Exactly solvable pieces for the spin-1/2 Heisenberg model on a bond-depleted body-centred cubic lattice, J = (1, −1, 1)

Spins 1/2 sit on an infinite body-centred cubic lattice with 1/4 of its bonds removed. Its 3D cell has four sites (A1 to A4), and A4(−1,−1,0) is A4 shifted by (−1,−1,0) cells. Each cell's twelve bonds form three symmetry classes:
class 1, J₁ = 1: A1–A4, A1–A4(−1,−1,0), A2–A3, A2–A3(−1,−1,0) (making chains)
class 2, J₂ = −1: A1–A2, A1–A2(−1,−1,0), A3–A4(0,0,−1), A3–A4(1,1,−1) (making chains)
class 3, J₃ = 1: A1–A1(1,0,0), A2–A2(1,0,0), A3–A3(0,1,0), A4–A4(0,1,0) (making chains)
H = Σ J Sᵢ·Sⱼ counts each bond once, with ħ = 1. Bound the ground-state energy per site, e.

Decimal bounds are rounded outwards (lower ones down, upper ones up). Gaps and percentages come from the printed numbers.

Let cₖ be the mean of ⟨S·S⟩ over class k. The classes have 1, 1 and 1 bonds per site, so e = c₁ − c₂ + c₃. An operator inequality on a small piece, averaged over its symmetry copies, constrains c₁, c₂ and c₃ in any state. Minimizing e under such constraints gives a lower bound. A piece's sites are numbered as listed, and a sum of spins shares its letter with its quantum number.

Single bonds allow −3/4 ≤ c₁, c₂, c₃ ≤ 1/4, so e ≥ −7/4, with the optimum c = (−3/4, 1/4, −3/4).

Stars.
(a) On the four-arm star {A1, A4, A1(1,0,0), A1(−1,0,0), A4(−1,−1,0)}, K = S₂+S₃+S₄+S₅ and T = S₁+K give S₁·K = (1/2)T(T+1) − (1/2)K(K+1) − 3/8, with minimum −3/2 at (K, T) = (2, 3/2) (next −1 at (1, 1/2), then 0 at (0, 1/2)). Its bonds 1–2, 1–5 (class 1) and 1–3, 1–4 (class 3) give 2c₁ + 2c₃ ≥ −3/2, which the last optimum's −3 violates.
By c₂ ≤ 1/4 and (a), e = (−c₂) + (1/2)(2c₁ + 2c₃) ≥ −1/4 − 3/4 = −1, now at c = (−1/2, 1/4, −1/4).

Complete multipartite pieces.
(b) On the square {A1, A4(−1,0,0), A1(−1,0,0), A4(−1,−1,0)} (opposite corners first), K = S₁+S₂, L = S₃+S₄ and T = K+L give K·L = (1/2)T(T+1) − (1/2)L(L+1) − (1/2)K(K+1), with minimum −2 at (K, L, T) = (1, 1, 0) (next −1 at (1, 1, 1)). Its bonds 1–4, 2–3 (class 1) and 1–3, 2–4 (class 3) give 2c₁ + 2c₃ ≥ −2, which the last optimum's −3/2 satisfies.
They gain nothing, as c = (−1/2, 1/4, −1/4) still satisfies all 3 inequalities kept for these pieces. The others are 2c₂ + 2c₃ ≥ −2, from equal weights on the square {A1, A2(1,0,0), A2, A1(1,0,0)} (opposite corners first); and 2c₁ + 2c₂ ≥ −2, from equal weights on the square {A1, A1(1,1,0), A2, A4} (opposite corners first).

Trial states give upper bounds.
Put A3 and A4 down and A1 and A2 up, reversing with each step along the first or second axis. Then 4 of 4, 0 of 4 and 4 of 4 bonds are antiparallel, so c = (−1/4, 1/4, −1/4) and e ≤ −3/4 = −0.75.
On each antiparallel bond, with i up and j down, now apply exp(−2iθ SˣᵢSʸⱼ), and write s = sin θ, u = cos θ. These gates commute, and a partner of spin S shortens a site's mean spin by u^(2S). Summing 2S over a site's partners gives m = 4. With g = uᵐ⁻¹, a gated bond's ⟨S·S⟩ is multiplied by gᵢgⱼ + s(gᵢ + gⱼ), and any other's by u^(2S) for each partner that its ends don't share:
  c₁ = −(1/4)u⁶ − (1/2)su³
  c₂ = (1/4)u⁸
  c₃ = −(1/4)u⁶ − (1/2)su³
At s = 0.18, c ≈ (−0.31214, 0.21914, −0.31214) and e ≤ −0.8434.

Each row keeps the pieces above it, except in the last column. Gaps run from the exact fractions above to the −0.8434 of the gated state, relative to its magnitude.
pieces added | inequalities kept for these pieces (the strongest for each left side) | e ≥ | gap | e ≥ from these and single bonds
single bonds | 6 | −1.7500 | 107% | −1.7500
stars | 16 | −1.0000 | 19% | −1.0000
complete multipartite pieces | 3 | −1.0000 | 19% | −1.2500
The last column also rests on:
  for complete multipartite pieces, e = (−c₂) + (1/2)(2c₁ + 2c₃) ≥ −1/4 − 1 = −5/4
Of the inequalities kept in all rows together, 15 aren't printed above, as no bound in the table needs them.

So −1.0000 ≤ e ≤ −0.8434. The gated state leaves slack 0.0309 in c₂ ≤ 1/4 and 0.2514 in (a). Multiplied by 1 and 1/2, that is 20% and 80% of the gap of 0.1566. With e ≤ −0.8434, single bonds and the lettered inequalities force c₁ ≤ 0.157; c₂ ≥ 0.093; c₃ ≤ 0.157.

Varying J₃ alone also uses:
  2c₁ ≥ −1, from equal weights on the two-arm star {A1, A4, A4(−1,−1,0)}
  c₁ + 2c₃ ≥ −5/4, from equal weights on the three-arm star {A1, A4, A1(1,0,0), A1(−1,0,0)}
The bound is then a broken line:
J₃ | optimal c | e ≥
0 to 1 | (−1/2, 1/4, −1/4) | −3/4 − (1/4)J₃
1 to 2 | (−1/4, 1/4, −1/2) | −1/2 − (1/2)J₃